Bottom of the lowest band, from local energies, in a rectangular lattice with plane group pm

A particle in the infinite continuum has H = −∇² + V, where

V = −0.4 C₁ + 0.5 C₂ − 0.3 C₃
C₁ = cos y
C₂ = cos x cos y
C₃ = cos x sin y

The coordinates are the phases bᵢ·r of the cell's reciprocal basis, so ∇² = ∂x² + 1.5∂y², with energies in units of ħ²b₁²/2m. Reciprocal vectors G = (h, j) have integer entries, and |G|² = h² + 1.5j². Bound the least energy E₀, which is measured from V's mean.

Bounds are rounded outwards (lower ones down, upper ones up). Percentages come from the printed numbers.

Term by term V ≥ −(0.4×1 + 0.5×1 + 0.3×1) = −1.2, and subdividing the cell proves V ≥ v = −0.949. To improve on E₀ ≥ −0.949, write H = (∇ + ∇S)†·(∇ + ∇S) + ε, with S real and periodic. Here ε = V + ∇²S − |∇S|² is the local energy of exp(−S). The first term is nonnegative and annihilates exp(−S), so min ε ≤ E₀ ≤ max ε (Barta).

Build S from C₁, C₂ and C₃. Each symmetrized wave C below has −∇²C = tC, so its coefficient in ∇Cᵢ·∇Cⱼ is that in CᵢCⱼ times (tᵢ + tⱼ − t)/2.

wave | t | size at most
C₁ | 1.5 | 1
C₂ | 2.5 | 1
C₃ | 2.5 | 1
C₄ = cos x | 1 | 1
C₅ = cos 2x | 4 | 1
C₆ = cos 2y | 6 | 1
C₇ = sin 2y | 6 | 1
C₈ = cos x cos 2y | 7 | 1
C₉ = cos x sin 2y | 7 | 1
C₁₀ = cos 2x cos 2y | 10 | 1
C₁₁ = cos 2x sin 2y | 10 | 1

C₁² = 1/2 + (1/2) C₆, so |∇C₁|² = 3/4 − (3/4) C₆
C₁C₂ = (1/2) C₄ + (1/2) C₈, so ∇C₁·∇C₂ = (3/4) C₄ − (3/4) C₈
C₁C₃ = (1/2) C₉, so ∇C₁·∇C₃ = −(3/4) C₉
C₂² = 1/4 + (1/4) C₅ + (1/4) C₆ + (1/4) C₁₀, so |∇C₂|² = 5/8 + (1/8) C₅ − (1/8) C₆ − (5/8) C₁₀
C₂C₃ = (1/4) C₇ + (1/4) C₁₁, so ∇C₂·∇C₃ = −(1/8) C₇ − (5/8) C₁₁
C₃² = 1/4 + (1/4) C₅ − (1/4) C₆ − (1/4) C₁₀, so |∇C₃|² = 5/8 + (1/8) C₅ + (1/8) C₆ + (5/8) C₁₀

For S = s₁C₁ + s₂C₂ + s₃C₃, ε has mean −0.75 s₁² − 0.625 s₂² − 0.625 s₃², and its terms include C₁ times −0.4 − 1.5 s₁, C₂ times 0.5 − 2.5 s₂ and C₃ times −0.3 − 2.5 s₃.

The coefficients −4/15, 0.2 and −0.12 would make ∇²S cancel V. Tuned for a term-by-term estimate, S = −0.24 C₁ + 0.2 C₂ − 0.12 C₃ gives
ε = −0.0772 − 0.04 C₁ + 0.072 C₄ − 0.0068 C₅ + 0.0464 C₆ − 0.006 C₇ − 0.072 C₈ + 0.0432 C₉ + 0.016 C₁₀ − 0.03 C₁₁.
The waves add up to at most 0.33240 in size, so E₀ ≥ −0.4096.

Tuned for the true minimum, S = −0.14 C₁ + 0.21 C₂ − 0.1 C₃ gives
ε = −0.0485125 − 0.19 C₁ − 0.025 C₂ − 0.05 C₃ + 0.0441 C₄ − 0.0067625 C₅ + 0.0189625 C₆ − 0.00525 C₇ − 0.0441 C₈ + 0.021 C₉ + 0.0213125 C₁₀ − 0.02625 C₁₁.
At (π/2, 0), ε ≈ −0.2341, and subdivision proves −0.2409 ≤ ε ≤ 0.203 everywhere.

Since min ε is concave in S, it can be maximized numerically, and then proved by subdivision. The listed waves join S in order of their terms' sizes in the last ε above. The shortfall is measured from the upper end of −0.08959 ≤ E₀ ≤ −0.08958, which Ritz's method and a Schur complement give in 475 fully symmetric functions (the ground state is positive, so it has that symmetry).

waves in S | rounded coefficients of C₁, C₂, C₃ | E₀ ≥ | relative shortfall | time
C₁, C₂ and C₃ | −0.14, 0.21, −0.10 | −0.2373 | 165% | 23 ms
+ C₄, C₈ | −0.23, 0.18, −0.11 | −0.1609 | 80% | 30 ms
+ C₉, C₁₀, C₁₁ | −0.22, 0.20, −0.11 | −0.1335 | 49% | 44 ms
+ C₅, C₆, C₇ | −0.25, 0.19, −0.12 | −0.1114 | 24% | 53 ms
+ 11 more from the previous row's ε | −0.27, 0.19, −0.12 | −0.0957 | 6.8% | 0.1 s
+ 22 more from the previous row's ε | −0.27, 0.19, −0.12 | −0.0936 | 4.5% | 0.6 s

Add one wave to C₁, C₂ and C₃ and optimize again, for six of the eight others. C₄ with a rounded coefficient of 0.10 gives E₀ ≥ −0.1679 (removing 47% of the shortfall), C₆ with 0.011 gives −0.2163 (14%), C₈ with −0.012 gives −0.2056 (21%), C₉ with 0.0055 gives −0.2297 (5.1%), C₁₀ with 0.0069 gives −0.2146 (15%) and C₁₁ with −0.0042 gives −0.2279 (6.4%).

Second-order perturbation theory gives −0.4²×(1/2)/1.5 − 0.5²×(1/4)/2.5 − 0.3²×(1/4)/2.5 ≈ −0.08733, which is provably too high, by about 2.5% of |E₀|.